A particle in a floor plan of five rectangles

· A · ·
B C D E

The columns are 1, 1, 2 and 1 wide, and the rows, from the top, 3 and 1 high. Bound the lowest eigenvalue λ of the continuum −∇² in the lettered region, with ψ = 0 on its walls. Then bound the probabilities of some well-occupied rectangles.

Bounds, including those on probabilities, are rounded outwards (lower ones down, upper ones up). Gaps and the probabilities' ranges come from the printed bounds.

Enlarging the region lowers λ, so the enclosing 5×4 box gives λ ≥ π²(1/25 + 1/16) ≥ 1.011. Rounding it into a disc of the same area 8 also lowers it (Faber–Krahn), so λ ≥ 2.4048²π/8 ≥ 2.271. Along a wall-to-wall chord of length ℓ, the kinetic energy is at least π²/ℓ² per unit probability. Summed over the axis-parallel chords through a point, 1/ℓ² is 1/25 + 1/16 = 41/400 in C; 1/25 + 1 = 26/25 in B, D and E; 1/16 + 1 = 17/16 in A. So λ ≥ 41π²/400 ≥ 1.011.

The inscribed 5×1 rectangle BCDE gives λ ≤ 26π²/25 ≤ 10.27. A better trial state mixes the normalized ground states of two rectangles, each extended by zero: u₁ on BCDE (5×1, level 10.27) and u₂ on AC (1×4, level 10.49). Where they overlap, (∫uᵢuⱼ, ∫∇uᵢ·∇uⱼ) is (0.109, 0.111) for u₁u₂. These are rounded to the safe side, and ψ = 10u₁ + 9u₂ has ∫ψ² ≥ 200.62 and ∫|∇ψ|² ≤ 1896.67, so λ ≤ 9.455.

Hersch's method gives each shared edge its own number p, and adds p∫ψ² over that edge to the energy on one side and −p∫ψ² on the other, which changes nothing in total. Each rectangle then separates into intervals with these Robin coefficients at their ends (∞ at walls), and λ is at least the lowest rectangle's level. The table gives each interval's two coefficients and its ground state, with rounded constants and coordinates measured within the rectangle, and adds up the exact levels, each rounded down.

rectangle | x ends: ground state | y ends: ground state | level ≥
A | (∞, ∞): sin(πx) | (−1.6, ∞): sinh(1.60(3−y)) | 9.86 − 2.56 = 7.30
B | (∞, −1.7): sinh(1.55x) | (∞, ∞): sin(πy) | −2.42 + 9.86 = 7.44
C | (1.7, 1.6): cos(1.60x − 0.82) | (∞, 1.6): sin(2.20y) | 2.56 + 4.83 = 7.39
D | (−1.6, 1.7): sinh(1.60(2−x) + 1.7) | (∞, ∞): sin(πy) | −2.56 + 9.86 = 7.30
E | (−1.7, ∞): sinh(1.55(1−x)) | (∞, ∞): sin(πy) | −2.42 + 9.86 = 7.44

Hence λ ≥ 7.30, set by A and D. Subdividing tightens this. Each row below uses the optimal p on its grid for the lower bound, and Rayleigh–Ritz with piecewise biquadratic functions for the upper one. Graded parts grow as 1:3:5:… from both ends.

parts per side | numbers p | functions | lower | upper | gap/upper | time
1 | 4 | 9 | 7.37 | 8.30 | 11% | 6 ms
2 equal | 28 | 57 | 7.47 | 8.13 | 8.1% | 9 ms
4 equal | 136 | 273 | 7.69 | 8.05 | 4.5% | 20 ms
8 equal | 592 | 1185 | 7.84 | 8.02 | 2.2% | 60 ms
8 graded | 592 | 1185 | 7.927 | 8.001 | 0.92% | 60 ms
16 graded | 2464 | 4929 | 7.975 | 7.997 | 0.28% | 0.2 s

The certificate's 7.30 closes 88% of the gap between Faber–Krahn's 2.271 and the upper bound 7.997.

Add a potential ±v where the ground state has probability P. As a trial state it gives λ(±v) ≤ λ ± vP, so with λ ≤ 7.997, Hersch's lower bounds on λ(+v) and λ(−v) confine P.

place | v | λ(+v) ≥ | λ(−v) ≥ | proved range of P | best trial state
C | 1 | 8.549 | 7.328 | 55.2% to 66.9% | 61.2%
A | 1 | 8.129 | 7.742 | 13.2% to 25.5% | 18.9%
D | 1 | 8.064 | 7.818 | 6.7% to 17.9% | 11.9%
B | 2 | 8.094 | 7.763 | 4.8% to 11.7% | 7.9%